Stark shift of phosphirane at 120 kV/cm

Treat phosphirane (SMILES C1CP1) as a rigid rotor with principal axes a, b and c, ignoring nuclear spin. Its calculated dipole (B3LYP/def2-SVPD) is 1.05 D along the a axis and 0.45 D along the c axis. With no angular momentum about the field, a state is a function of the field's direction n = (x, y, z) in the frame (a, b, c). In GHz, with its rounded rotational constants, a coupling of 0.5034 per D·kV/cm and L = −i n×∇ on the unit sphere,

H = 20.1 L_x² + 9.58 L_y² + 7.52 L_z² − 63.4x − 27.2z.

Bound its lowest eigenvalue E, and how well 120 kV/cm orients the dipole. All claims are about this model, not about experiment.

Bounds, including derived ones and any figure marked "at least", are rounded outwards (lower ones down, upper ones up), and the field term's minimum is rounded down. Gaps and percentages come from the printed bounds.

The field term alone gives E ≥ −68.9885. To use the kinetic energy, take Barta's bound E ≥ min Hψ/ψ with ψ = exp(k·n). The linear part of this local energy is (17.1k_x − 63.4)x + (29.68k_z − 27.2)z, when k_y = 0, and the rest is −20.1(n×k)_x² − 9.58(n×k)_y² − 7.52(n×k)_z². Cancelling the linear part, with k ≈ (3.71, 0, 0.916), proves E ≥ −140, worse than before. The better choice k = (1.56, 0, 0.51) has

Hψ/ψ ≈ −36.724x − 12.063z − 2.492x² + 15.244xz − 23.529y² − 23.314z².

Add 25.85(x² + y² + z² − 1), which is zero, and complete the squares:

23.36(x + 0.3263z − 0.7861)² + 2.321y² + 0.04909(z − 0.8157)² − 40.317.

Done in exact fractions, this gives E ≥ −40.32.

From above, k = (1.83, 0, 0.58) has |⟨n⟩| = coth 2|k| − 1/(2|k|) = 0.740470, with |k| = 1.91971, and energy (0.740470/1.91971)(8.55·1.83² + 14.84·0.58² − 63.4·1.83 − 27.2·0.58). Hence E ≤ −37.86.

For a convergent ladder, keep the spherical harmonics up to J, and within the rest replace the field term by its minimum, about −68.9885. That lowers H and leaves only shell J + 1 coupled; higher shells lie above 7.52(J + 2)(J + 3) − 68.9885. At J = 0 the coupled levels solve E = −63.4²/[3(−51.89 − E)] − 27.2²/[3(−39.31 − E)], the rest of shell 1 lies at −41.37, and the bound is the least of all these.

J | lower | Ritz (upper) | gap/|E| | time
0 | −73 | 0 | 192% | 4 ms
1 | −50 | −31 | 50% | 4 ms
2 | −38.6 | −37.4 | 3.2% | 5 ms
3 | −38.026 | −37.988 | 0.10% | 7 ms
4 | −38.01383 | −38.01324 | 0.0016% | 7 ms
5 | −38.013700 | −38.013694 | 1.6×10⁻⁵% | 8 ms
6 | −38.013699 | −38.013698 | 2.6×10⁻⁶% | 10 ms

So the exponentials miss E by 6.1% from below and 0.40% from above, and the ladder passes them at J = 2 and J = 3. Second-order perturbation theory, −(63.4²/17.1 + 27.2²/29.68)/3 = −86.7, is too low by at least 48. Harmonic libration about the field, with quanta 36.16 and 36.36, gives half their sum less 68.9885, or −32.73, too high by at least 5.2. Taken alone, the dipole along a gives [−34.939, −34.938] and the dipole along c gives [−7.1252, −7.1251]; their sum is too low by at least 4.0.

E is concave in the field, and its slope against the relative field is −√(63.4² + 27.2²)⟨cos⟩, for the angle between dipole and field. At 118.8 and 121.2 kV/cm it is at least −37.50589 and −38.52243, against at most −38.01369 midway. So (−37.50589 + 38.01369)/0.01 ≤ √(63.4² + 27.2²)⟨cos⟩ ≤ (−38.01369 + 38.52243)/0.01, and for phosphirane ⟨cos⟩ lies in [0.7360, 0.7375]. The last Ritz state has ⟨n⟩ = (0.706, 0, 0.223), uncertified, for a dipole along (0.919, 0, 0.394). The next eigenvalue of this H, 17.1 above E without a field, lies in [5.985288, 5.985290] by the last row's matrices, which is 43.9989 to 43.9990 above it.

Gaps and ratios use the printed bounds unless stated. Intermediate decimals and uncertified values are each rounded from full precision. The comparisons with E use the table's best bounds, which are tighter than the worked exponentials'.